The ground-state spin of Mn₆Fe₂ as a butterfly with four outer sites

Sites 1, 2 are Fe³⁺ (s = 5/2); sites 3…8 are Mn³⁺ (s = 2). H = Σ J Sᵢ·Sⱼ over 13 bonds (model values, cm⁻¹):
J = 20 on 1–2, 1–3, 1–4, 2–3, 2–4, 3–5, 3–7, 4–6, 4–8
J = 10 on 1–5, 1–6, 2–7, 2–8
Without diagonalizing, which total spin from 0 to 17 has the least energy E(S)? M is the total Sᶻ.

Bounds are rounded outwards (lower ones down, upper ones up) unless marked “about”. Differences and the percentage come from the printed bounds.

Lieb–Mattis fails on the loop 1–2–3–1, with its 3 antiferromagnetic bonds. A best collinear state turns 2, 3, 4 down and frustrates 1–5, 1–6, 2–3, 2–4, for an energy −1045 + 2×300 = −445 and |M| = 4. Others tie with it at |M| = 0.

S(A) sums the spins on the sites A, and a ⊗ b → c gives the sizes of two spins and of their sum. In a coupled state Sᵢ acts as gᵢS(A) (projection theorem), with g = 1 at first. Joining A to B adds the energy K times the product S(A)·S(B), where K = Σ J gᵢgⱼ over the bonds between them:
  Align S(1,7,8) to 13/2: g = 4/13 for s = 2 and 5/13 for s = 5/2.
  Align S(2,5,6) to 13/2: g = 4/13 for s = 2 and 5/13 for s = 5/2.
  Align S(3,4) to 4: g = 1/2.
  S(1,7,8) with S(2,5,6), 13/2 ⊗ 13/2 → 7: product (56 − 48.75 − 48.75)/2 = −20.75, K = 20×(5/13)×(5/13) + 4×10×(4/13)×(5/13) = 100/13, energy −2075/13; g scales by 1/2 and 1/2.
  S(1,2,5,6,7,8) with S(3,4), 7 ⊗ 4 → 3: product (12 − 56 − 20)/2 = −32, K = 4×20×(5/26)×(1/2) + 4×20×(2/13)×(1/2) = 180/13, energy −5760/13.
So min E ≤ −2075/13 − 5760/13 = −7835/13, with S = 3. A matrix-product state certifies E(4) ≤ −655.22. Any sector with a lower bound above that is out.

Split H − 110M into solvable pieces, whose minima add up to a lower bound. M′ is a piece's own M:
  10 S₃·S(5,7) − 30M′ is least at 2 ⊗ 4 → 2: 10×(−10) − 30×2 = −160; likewise S₄·S(6,8)
  5 S(1,2,3)² − 30M′ is least at spin 2: 5×6 − 30×2 = −30; likewise S(1,2,4)²
  5 S(1,3,5)² − 25M′ is least at spin 3/2: 5×3.75 − 25×(3/2) = −18.75; likewise S(1,4,6)², S(2,3,7)² and S(2,4,8)²
Bonds in several pieces get their full J: 2×10 = 20 on 1–2, 1–3, 3–5 (and bonds equivalent by symmetry). The pieces' fields total 2×30 + 2×25 = 110 on 1, 2, 3, 4; 30 + 25 = 55 on 5, 6, 7, 8. The field missing on single spins costs at most 4×55×2 = 440. Subtract the squares' s(s+1) terms, 650. The sum is −2×160 − 2×30 − 4×18.75 − 440 − 650 = −1545, so at M = S, E(S) ≥ −1545 + 110S. That reaches −655.22 at S ≈ 8.09, and excludes S ≥ 9.

A moment bound minimizes ⟨H⟩ requiring only ⟨O†O⟩ ≥ 0 for spin polynomials O of a given degree (at degree 3, scalars and vectors on connected sites), and that S² acts as S(S+1) in the moments used. Optimality adds two facts about a sector's lowest state: ⟨[H, Sᵢ·Sⱼ×Sₖ]⟩ = 0, and ⟨[O, [H, O]]⟩ ≥ 0 for O = Σ c Sᵢ·Sⱼ. Certified bounds on E(S) (costs are for S = 4), with a dash where one wasn't run:
S | multiplets | degree 1 (10 moments, <0.1 s) ≥ | degree 2 (128, <0.1 s) ≥ | + optimality (128, 0.1 s) ≥ | + degree 3 (645, 0.7 s) ≥ | trial ≤
0 | 1325 | −742.51 | −646.32 | – | – | –
1 | 3785 | −762.61 | −653.53 | – | – | –
2 | 5720 | −775.94 | −658.78 | −656.24 | −648.58 | –
3 | 6910 | −787.83 | −662.74 | −660.76 | −654.18 | −650.40
4 | 7285 | −798.15 | −663.87 | −662.18 | −656.72 | −655.22
5 | 6925 | −801.48 | −657.06 | −655.69 | −651.21 | −650.54
6 | 6025 | −794.46 | −636.80 | – | – | –
7 | 4831 | −774.80 | −600.89 | – | – | –
8 | 3577 | −740.38 | −547.74 | – | – | –
The spins not listed are already excluded.

Degree 1 removes none; degree 2 removes S = 0, 1, 6, 7 and 8; optimality removes none; degree 3 removes S = 2, 3 and 5. E(4) is enclosed to 1.5 cm⁻¹ (0.23% of 655.22). So the ground state has S = 4. The lowest level of another spin lies between −654.18 + 655.22 = 1.04 and −650.54 + 656.72 = 6.18 cm⁻¹ higher. In H − hM, no higher spin crosses before h = −651.21 + 655.22 = 4.01 cm⁻¹, about 4.3 T at g = 2 (0.9337 cm⁻¹ per tesla).

Uncertified mean ⟨Sᶻᵢ⟩ at M = S = 4 in the last relaxation (trial state in brackets): 0.64 (0.63) on {1,2}, −1.46 (−1.47) on {3,4}, 1.41 (1.42) on {5,6,7,8}.